Choosing N-representability conditions beyond P, Q and G: the valence electrons of MgAl at 3.60 Å

MgAl, with its nuclei 3.60 Å apart along z. We keep 5 electrons in 8 localized ROHF/cc-pVDZ orbitals of the doublet, and freeze the other 20. Filled in the mean field: 1 = s(Al), 2 = s(Mg). Half filled: 3 = px(Al). Empty: 4 = pz(Al), 5 = py(Al), 6 = py(Mg), 7 = px(Mg), 8 = pz(Mg).

H = Σ h_pq E_pq + ½ Σ (pq|rs)(E_pq E_rs − δ_qr E_ps), where E_pq = a_p†a_q + b_p†b_q, and a and b annihilate up and down electrons. Our bounds are for this finite model, defined by these rounded integrals, with h_pq = h_qp, (pq|rs) = (qp|rs) = (rs|pq) and all others zero. Repulsion integrals under 4 were replaced by their mean field. All energies are in millihartree.
h11 = −1302, h22 = −985, h33 = −1023, h44 = −1043, h55 = −1046, h66 = −785, h77 = −789, h88 = −804, h12 = −51, h14 = 72, h18 = 34, h24 = 53, h28 = −105, h37 = 23, h48 = 43, h56 = −24
(11|11) = 348, (11|22) = 151, (11|33) = 294, (11|44) = 317, (11|55) = 315, (11|66) = 134, (11|77) = 141, (11|88) = 150, (22|22) = 277, (22|33) = 145, (22|44) = 161, (22|55) = 143, (22|66) = 253, (22|77) = 250, (22|88) = 258, (33|33) = 279, (33|44) = 263, (33|55) = 262, (33|66) = 131, (33|77) = 139, (33|88) = 143, (44|44) = 315, (44|55) = 280, (44|66) = 142, (44|77) = 147, (44|88) = 157, (55|55) = 315, (55|66) = 131, (55|77) = 134, (55|88) = 142, (66|66) = 257, (66|77) = 224, (66|88) = 231, (77|77) = 250, (77|88) = 228, (88|88) = 262
(12|12) = 4, (13|13) = 60, (14|14) = 68, (15|15) = 68, (18|18) = 7, (24|24) = 15, (26|26) = 54, (27|27) = 52, (28|28) = 56, (34|34) = 16, (35|35) = 16, (37|37) = 9, (45|45) = 18, (46|46) = 4, (47|47) = 4, (67|67) = 14, (68|68) = 15, (78|78) = 15
(11|12) = 6, (11|14) = −5, (11|18) = −30, (11|24) = −35, (11|28) = 33, (11|37) = −30, (11|48) = 6, (22|12) = 4, (22|14) = −30, (22|18) = 12, (22|24) = 26, (22|28) = 10, (22|37) = 17, (33|12) = 6, (33|14) = −8, (33|18) = −22, (33|24) = −26, (33|28) = 30, (33|37) = −26, (33|48) = 4, (44|12) = 7, (44|18) = −22, (44|24) = −33, (44|28) = 34, (44|37) = −22, (44|48) = 5, (55|12) = 5, (55|14) = −5, (55|18) = −26, (55|24) = −29, (55|28) = 30, (55|37) = −25, (55|48) = 5, (66|14) = −24, (66|18) = 11, (66|24) = 26, (66|28) = 4, (66|37) = 15, (77|14) = −22, (77|18) = 9, (77|24) = 25, (77|28) = 4, (77|37) = 18, (88|12) = 4, (88|14) = −30, (88|18) = 12, (88|24) = 20, (88|37) = 14
(12|14) = −14, (12|28) = 9, (13|17) = −12, (13|27) = 8, (13|38) = −5, (13|78) = 6, (14|28) = −10, (14|37) = −6, (14|48) = −4, (15|26) = 9, (15|58) = −8, (15|68) = 5, (18|24) = 6, (18|37) = 7, (23|27) = 9, (23|34) = −4, (24|28) = −7, (24|37) = 8, (25|45) = −4, (26|45) = −4, (26|46) = 13, (27|38) = 4, (27|47) = 13, (28|48) = 5

How cheaply can we bound the energy E of the lowest doublet to within 2? The variational 2-RDM (two-electron reduced density matrix) lower bound, or bootstrap, is a semidefinite program. Its unknowns are the one- and two-body moments (expectation values), and it minimizes ⟨H⟩ under conditions that the true state meets. The moments that it finds, the minimizer, need not be those of any state. They can be taken real, and averaged over spin rotations and the changes of orbitals' signs that leave H unchanged. For an open shell, averaging over rotations makes the program smaller but the bound weaker. We start with the sum rules ⟨N⟩ = 5, ⟨E_pq N⟩ = 5⟨E_pq⟩ and ⟨S²⟩ = ¾, and with ⟨O†O⟩ ≥ 0 for every O that removes two electrons (the P condition), adds two (Q) or moves one (G). At each step we try further conditions, going on to larger ones, up to a limit, if none gains much. We shortlist them by their results, and from that list keep the cheapest that meets the target, or else the cheapest that gains at least two thirds as much as the best.

For orbital 1, say, α1 = a1†a1, β1 = b1†b1, α1′ = 1 − α1, n1 = E11, m1 = 2 − n1, q1 = n1 − 1, S1 is its spin, and z1, s1 and d1 project on zero, single and double occupation. A configuration lists the number of electrons in each orbital. The upper bound comes from a truncated configuration-interaction (CI) trial state, here multireference CISD (up to two electrons moved from 22100000, 20100200 or 20100002), at −3605.92. Its main configurations, with their weights rounded down, are 22100000 88.7%, 20100200 2.2%, 20100002 2.2%, 02102000 1.7%, 20100020 1.6%, 02120000 1.5%. We build several such states with the help of full CI, which is affordable here, and pick one with a small error. Full CI also guides the search, by showing how much is left to gain. Numbers are computed in floating point unless they are called proved. Proved bounds are rounded outwards. Unproved energies and gains can be off by 1 in their last digit, as we round them so that they add up. Working uses the printed numbers, an expectation value given without working uses the unrounded moments, and a 0 may be a small number rounded.

Step 1. P, Q and G give −3624.09, which leaves a gap of 18.17. We show a few of the moments, rounded, in units of 10⁻³. We mostly pick ones that differ a lot from the trial state's, or that a test below depends on.
moment | meaning | trial state | minimizer
q3 | excess electrons in px(Al) | −3 | −375
s3 | px(Al) singly occupied | 993 | 608
z1 | s(Al) empty | 36 | 72
z2 | s(Mg) empty | 68 | 87
S1·S3 | spin correlation of s(Al) and px(Al) | 0 | 18
S2·S3 | spin correlation of s(Mg) and px(Al) | −1 | −23
E84 | an electron from pz(Al) to pz(Mg) | −21 | −129
Against the trial state, the minimizer changes the terms of H that move no electrons by +35.5. Among the others, it saves most on moving an electron from pz(Al) to pz(Mg) (−13.3), then a pair from s(Al) to px(Al) (−9.6), then an electron from s(Mg) to pz(Al) (−6.6).

Erdahl's T2 condition is ⟨O†O + OO†⟩ ≥ 0 for any sum O of products of a creator followed by two annihilators. The three-body terms cancel. The negative eigenvalues of the whole T2 matrix, over spin orbitals, add up to −2821 in those units, with most weight on products of the orbitals 2†24 (3%), 2†23 (3%), 1†13 (2%) and 1†14 (2%).

To find the numbered tests, we scan thousands of simple inequalities at the minimizer, and pick a few that it breaks, favouring short ones with a large estimated gain. For contrast, we sometimes add one that it meets.

(1) The spin of px(Al) can couple to s(Al) only while that holds one electron, and S1·S3 is −¾ in a singlet and ¼ in a triplet. So S1·S3 ≤ ¼ s1.
⟨¼ s1 − S1·S3⟩ = ¼(6) − 18 = −16.5, which is impossible. The trial state gives 1.1.

(2) The spin of s(Mg) can't pair fully with px(Al) and pz(Al) at once. They have spin j ≤ 1, and its product with a spin ½ is at least −(j + 1)/2. So S2·(S3 + S4) ≥ −s2.
⟨s2 + S2·S3 + S2·S4⟩ = 12 + (−23) + (−13) = −24, which is impossible. The trial state gives 4.4. Mixing in 24/28.4 ≈ 85% of the trial state would repair it, so alone it can close at most that much of the gap.

T2′ extends T2 by letting each of its two squares add its own single annihilators, on any of the same orbitals, to O. Braces limit O to some orbitals. Three sets in braces give the orbitals for each of O's three factors. Doublet or quartet limits O to that spin. We can ask that a few orbitals have a positive reduced density matrix, with only the electron numbers and spins that the other orbitals can complete. Its higher moments are new unknowns, shared with any other condition on those orbitals.
A condition's cost is its number of Lagrange multipliers: one for an equation or inequality, and r(r + 1)/2 for each spin block with r rows, which makes 6304 for P, Q and G. Its least eigenvalue is that of its matrix at the current minimizer, in the moments' units, with a row for each distinct product of operators. Its gain is the rise in the bound when we add it and solve again. A density matrix has a row for each allowed state. Higher moments are chosen to make the least eigenvalue as large as possible, even where kept conditions share them.
To search for good orbitals for a type of condition, we estimate the gains of many choices, solve with up to three of the most promising, and list the best. Other candidates may just take the orbitals of a numbered test. In all we solve with 12 conditions, and list 9.
condition | cost | least eigenvalue | gain
(2) alone | 1 | – | 0.13
(1) alone | 1 | – | 0.22
(1) for every choice of orbitals | 56 | – | 1.11
(2) for every choice of orbitals | 168 | – | 0.19
quartet T2 on {1,2,4,8} | 300 | −13 | 1.69
density matrices of {1,2,3}, {1,2,4}, {1,3,4} and {1,3,5} | 416 | −2.4 | 2.94
T2′ on {1,3,5} | 606 | −23 | 0.79
T2 on {1,2,4,8}†{1,8}{2,4} | 664 | −20 | 1.37
quartet T2 on {1,2,4,8}†{1,3,4,8}{2,3,4,8} | 820 | −17 | 1.77
We keep the density matrices of {1,2,3}, {1,2,4}, {1,3,4} and {1,3,5}, and the gap falls to 15.23.

Step 2.
moment | meaning | trial state | minimizer
q3 | excess electrons in px(Al) | −3 | −359
s3 | px(Al) singly occupied | 993 | 616
z1 | s(Al) empty | 36 | 56
q3n4 | excess electrons in px(Al) times electrons in pz(Al) | −4 | −182
E84 | an electron from pz(Al) to pz(Mg) | −21 | −125

The negative eigenvalues of T2 add up to −2812, led by 1†18 (3%), 2†24 (3%), 1†13 (2%) and 2†28 (2%).

(3) The spin of pz(Mg) can couple to s(Al) only while that holds one electron. So S1·S8 ≥ −¾ s1.
⟨¾ s1 + S1·S8⟩ = ¾(5) + (−7) = −3.25, which is impossible. The trial state gives 2.4.

(4) X = α3 + α4 + β5 − α1′ takes integer values, so X(X − 1) ≥ 0.
⟨½X(X − 1)⟩ = ⟨α1′ − α1′α3 − α1′α4 − α1′β5 + α3α4 + α3β5 + α4β5⟩ = 59 − 26 − 29 − 35 + 9 + 9 + 6 = −7, which is impossible. The trial state gives 3.1. So alone it can close at most 7/10.1 ≈ 69% of the gap.

(5) Let T = S1 + S3 + S7, the spin of s(Al), px(Al) and px(Mg), and X = s3 − s1 − s7. If just 3 is singly occupied, X = 1 and a spin is left over, so T² ≥ ¾. Otherwise X ≤ 0. So T² ≥ ¾X.
⟨T² − ¾X⟩ = ⟨(3/2) s1 + (3/2) s7 + 2 S1·S3 + 2 S1·S7 + 2 S3·S7⟩ = (3/2)(5) + (3/2)(17) + 2(0) + 2(−2) + 2(−9) = 11, so it holds. The trial state gives 20.

(6) This tests the amplitude for moving an electron from s(Al) to pz(Mg) with the T2 operators u = b1†a1a8 and v = b3†a1a3, writing (u,v) for ⟨u†v + vu†⟩.
(u,u) = ⟨α1β1′α8 + α1′β1α8′⟩ = ⟨α1′ − α1′β1′ − α1′α8 + β1′α8⟩ = 59 − 56 − 21 + 16 = −2, which is already impossible
(v,v) = ⟨α1α3β3′ + α1′α3′β3⟩ = ⟨α3 − α1′α3 + α1′β3 − α3β3⟩ = 320 − 26 + 27 − 12 = 309
(u,v) = ⟨−a8†b3†b1a3⟩ = −44
For O = 9u + v, (O,O) = 81(−2) + 309 + 18(−44) = −645, which is impossible. The trial state gives 487.

We solve with 21 conditions, and list 12. From a long list like this one we also drop some at random, but never the best of all.
condition | cost | least eigenvalue | gain
(4) alone | 1 | – | 0.30
density matrix of {1,8} | 15 | −0.71 | 0.16
(5) for every choice of orbitals | 168 | – | 0.00
quartet T2 on {1,2,4,8} | 300 | −11 | 1.39
(6) for every choice of orbitals | 336 | – | 0.49
density matrices of {1,2,8}, {1,3,8}, {1,4,8} and {2,4,8} | 416 | −1.2 | 1.75
T2 on {1,3,8} | 423 | −14 | 0.61
T2′ on {1,3,8} | 606 | −15 | 0.61
T2 on {1,2,7,8}†{1}{3,4,7,8} | 664 | −13 | 1.04
quartet T2 on {1,2,4,8}†{1,3,4,8}{2,3,4,8} | 820 | −11 | 1.41
density matrix of {1,3,4,5} | 847 | −0.23 | 1.22
density matrices of {1,2,4,8} and {1,3,4,8} | 1694 | −0.53 | 3.93
We keep the density matrices of {1,2,4,8} and {1,3,4,8}, and the gap falls to 11.30.

Step 3. The unit is now 10⁻⁴.
moment | meaning | trial state | minimizer
q3 | excess electrons in px(Al) | −31 | −2985
s3 | px(Al) singly occupied | 9933 | 6797
m1n5 | holes in s(Al) times electrons in py(Al) | 762 | 1338
q3n5 | excess electrons in px(Al) times electrons in py(Al) | 0 | −1731
E31² | a pair from s(Al) to px(Al) | −11 | −1054

T1 is like T2, but for products of three annihilators. The negative eigenvalues of T1 add up to −846, led by 145 (25%), 227 (23%), 226 (16%) and 135 (6%). Those of T2 add up to −15172, led by 2†24 (3%), 2†23 (3%), 7†37 (3%) and 1†17 (2%).

(7) This tests the spins and occupations of s(Al), pz(Al) and py(Al) with the T1 operators u = a1a4b5, v = a1b4a5 and w = b1a4a5.
(u,u) = ⟨α1α4β5 + α1′α4′β5′⟩ = ⟨α1′ − α1′α4 − α1′β5 + α4β5⟩ = 569 − 290 − 341 + 46 = −16, which is already impossible
(v,v) = ⟨α1β4α5 + α1′β4′α5′⟩ = ⟨α1′ − α1′β4 − α1′α5 + β4α5⟩ = 569 − 289 − 328 + 46 = −2, which is already impossible
(w,w) = ⟨β1α4α5 + β1′α4′α5′⟩ = ⟨β1′ − β1′α4 − β1′α5 + α4α5⟩ = 569 − 289 − 341 + 82 = 21
(u,v) = ⟨−a4†b5†b4a5⟩ = 36
(u,w) = ⟨−a1†b5†b1a5⟩ = 13
(v,w) = ⟨−a1†b4†b1a4⟩ = −1
For O = 3u − 2v − w, (O,O) = 9(−16) + 4(−2) + 21 − 12(36) − 6(13) + 4(−1) = −645, which is impossible. The trial state gives 370.

(8) X = β3 + α4 + β5 − α1′ takes integer values, so X(X − 1) ≥ 0.
⟨½X(X − 1)⟩ = ⟨α1′ − α1′β3 − α1′α4 − α1′β5 + β3α4 + β3β5 + α4β5⟩ = 569 − 227 − 290 − 341 + 102 + 100 + 46 = −41, which is impossible. The trial state gives 27.6.

We solve with 23 conditions, and list 12.
condition | cost | least eigenvalue | gain
(7) with any coefficients | 6 | −47 | 0.06
(7) for every choice of orbitals | 336 | – | 0.06
density matrices of {1,2,8}, {1,3,8}, {1,4,8} and {2,4,8} | 416 | 0.40 | 0.00
T2 on {1,7}†{1,7}{3,4,7,8} | 570 | −86 | 0.21
density matrix of {2,3,4,7} | 847 | −4.5 | 0.97
density matrix of {1,3,4,5} | 847 | −2.0 | 1.10
T1 on {2,3,4,6,7,8} | 2695 | −91 | 0.53
T2 on {1,2,3,7}†{1,2,7}{1,2,3,4,8} | 6636 | −131 | 0.82
T2′ on {2,4,6,7,8} | 10455 | −106 | 1.43
T2′ on {2,3,4,7,8}†{1,2,3,7}{1,2,4,7,8} | 16513 | −221 | 1.68
quartet T2 | 25200 | −117 | 1.76
T2 on {1,2,3,4,7,8}†{1,2,3,7,8}{1,2,3,4,7,8} | 26250 | −217 | 1.72
The last addition has cut the gain of the density matrices of {1,2,8}, {1,3,8}, {1,4,8} and {2,4,8} from 1.75 to 0.00. We keep T2′ on {2,4,6,7,8}, and the gap falls to 9.87.

Step 4.
moment | meaning | trial state | minimizer
q3 | excess electrons in px(Al) | −31 | −2856
s3 | px(Al) singly occupied | 9933 | 6931
m2n7 | holes in s(Mg) times electrons in px(Mg) | 709 | 1161
q3n8 | excess electrons in px(Al) times electrons in pz(Mg) | −6 | −436
E31² | a pair from s(Al) to px(Al) | −11 | −1016
Against the trial state, the minimizer changes the terms of H that move no electrons by +23.2. Among the others, it saves most on moving a pair from s(Al) to px(Al) (−6.0), then an electron from pz(Al) to pz(Mg) (−4.9), then an electron from py(Al) to py(Mg) (−3.1).

The negative eigenvalues of T2 add up to −12623, led by 7†37 (4%), 2†24 (3%), 2†23 (3%) and 7†27 (3%).

(9) X = α3 + β6 + α7 + α8 − α2′ takes integer values, so X(X − 1) ≥ 0.
⟨½X(X − 1)⟩ = ⟨α2′ − α2′α3 − α2′β6 − α2′α7 − α2′α8 + α3β6 + α3α7 + α3α8 + β6α7 + β6α8 + α7α8⟩ = 913 − 347 − 284 − 290 − 319 + 81 + 18 + 102 + 7 + 11 + 27 = −81, which is impossible. The trial state gives 34. So alone it can close at most 81/115 ≈ 70% of the gap.

condition | cost | least eigenvalue | gain
(9) alone | 1 | – | 0.04
T2′ on {1,2,3,4,7} | 10455 | −182 | 0.97
T2 on {1,2,7,8}†{1,3,7}{1,2,4,5,6,8} | 12216 | −118 | 0.92
quartet T2 | 25200 | −130 | 1.49
We keep quartet T2, and the gap falls to 8.38.

Step 5.
moment | meaning | trial state | minimizer
q3 | excess electrons in px(Al) | −31 | −3317
s3 | px(Al) singly occupied | 9933 | 6470
m1n4 | holes in s(Al) times electrons in pz(Al) | 683 | 1104
m1n5 | holes in s(Al) times electrons in py(Al) | 762 | 1335
E31² | a pair from s(Al) to px(Al) | −11 | −1103

The negative eigenvalues of T1 add up to −417, led by 145 (48%), 226 (15%), 155 (11%) and 227 (8%). Those of T2 add up to −3268, led by 1†15 (5%), 2†24 (4%), 2†23 (3%) and 1†13 (3%).

(10) X = n4 + n5 − m1, the electrons in s(Al), pz(Al) and py(Al) less 2, takes integer values, so X² ≥ X.
⟨X⟩ = ⟨n4 + n5 − m1⟩ = 1359 + 2518 − 1122 = 2755
⟨X²⟩ = ⟨m1 + n4 + n5 + 2 z1 + 2 d4 + 2 d5 − 2 m1n4 − 2 m1n5 + 2 n4n5⟩ = 1122 + 1359 + 2518 + 2(491) + 2(238) + 2(219) − 2(1104) − 2(1335) + 2(263) = 2543
⟨½X(X − 1)⟩ = ½(2543) − ½(2755) = −106, which is impossible. The trial state gives 44.

(11) This tests the spins and occupations of s(Al), pz(Al) and py(Al) with the T1 operators u = a1a4b5, v = a1b4a5 and w = a1b2a5.
(u,u) = ⟨α1α4β5 + α1′α4′β5′⟩ = ⟨α1′ − α1′α4 − α1′β5 + α4β5⟩ = 561 − 274 − 345 + 48 = −10, which is already impossible
(v,v) = ⟨α1β4α5 + α1′β4′α5′⟩ = ⟨α1′ − α1′β4 − α1′α5 + β4α5⟩ = 561 − 278 − 323 + 48 = 8
(w,w) = ⟨α1β2α5 + α1′β2′α5′⟩ = ⟨α5 + α1′β2′ − α1′α5 − β2′α5⟩ = 1259 + 231 − 323 − 103 = 1064
(u,v) = ⟨−a4†b5†b4a5⟩ = 36
(u,w) = ⟨−a4†b5†b2a5⟩ = −117
(v,w) = ⟨−b4†b2α1′ + b4†b2α5⟩ = −(−16) + (−31) = −15
For O = 8u − 5v + w, (O,O) = 64(−10) + 25(8) + 1064 − 80(36) + 16(−117) − 10(−15) = −3978, which is impossible. The trial state gives 2302.

condition | cost | least eigenvalue | gain
T1 on {1}{5}{2,4} | 13 | −51 | 0.10
density matrix of {1,4,5} | 104 | −3.1 | 0.16
T2′ on {1,2,3,4,7} | 10455 | −87 | 0.36
T2′ on {1,3,4,5,7,8} | 30201 | −109 | 1.43
We keep T2′ on {1,3,4,5,7,8}, and the gap falls to 6.95.

In one more step we solve with 2 conditions, but the one that we would keep narrows the gap by only 4%. We stop without it.

These five additions cost 67966, and fall short of the target. Leaving out each addition in turn would lose 0.72, 0.80, 0.94, 0.79 and 1.43. For comparison, P, Q and G would leave 15.28 with all of T1 at a cost of 15792, or 2.96 with all of T2′ at a cost of 164856.

For the member of the multiplet with Sz = S, which S₊ annihilates, instead of the average over rotations, P, Q and G alone would cost 18200 and leave an energy gap of 10.94.

For the conditions that we kept, the Lagrange multipliers write H as a constant plus terms with nonnegative expectation values (a sum-of-squares certificate, too long to print). Rounding them and the trial state, checking in exact arithmetic and rounding the result outwards proves −3612.88 ≤ E ≤ −3605.92.
Evaluating the certificate in the trial state shows where the remaining gap is, rounded so as to add up: 0.98 in P, 0.44 in Q, 1.98 in G, 0.32 in the density matrices of {1,2,3}, {1,2,4}, {1,3,4} and {1,3,5}, 0.46 in the density matrices of {1,2,4,8} and {1,3,4,8}, 0.45 in T2′ on {2,4,6,7,8}, 0.99 in quartet T2 and 1.33 in T2′ on {1,3,4,5,7,8}. Full CI gives −3606.85, so 0.93 of the gap is the trial state's own error.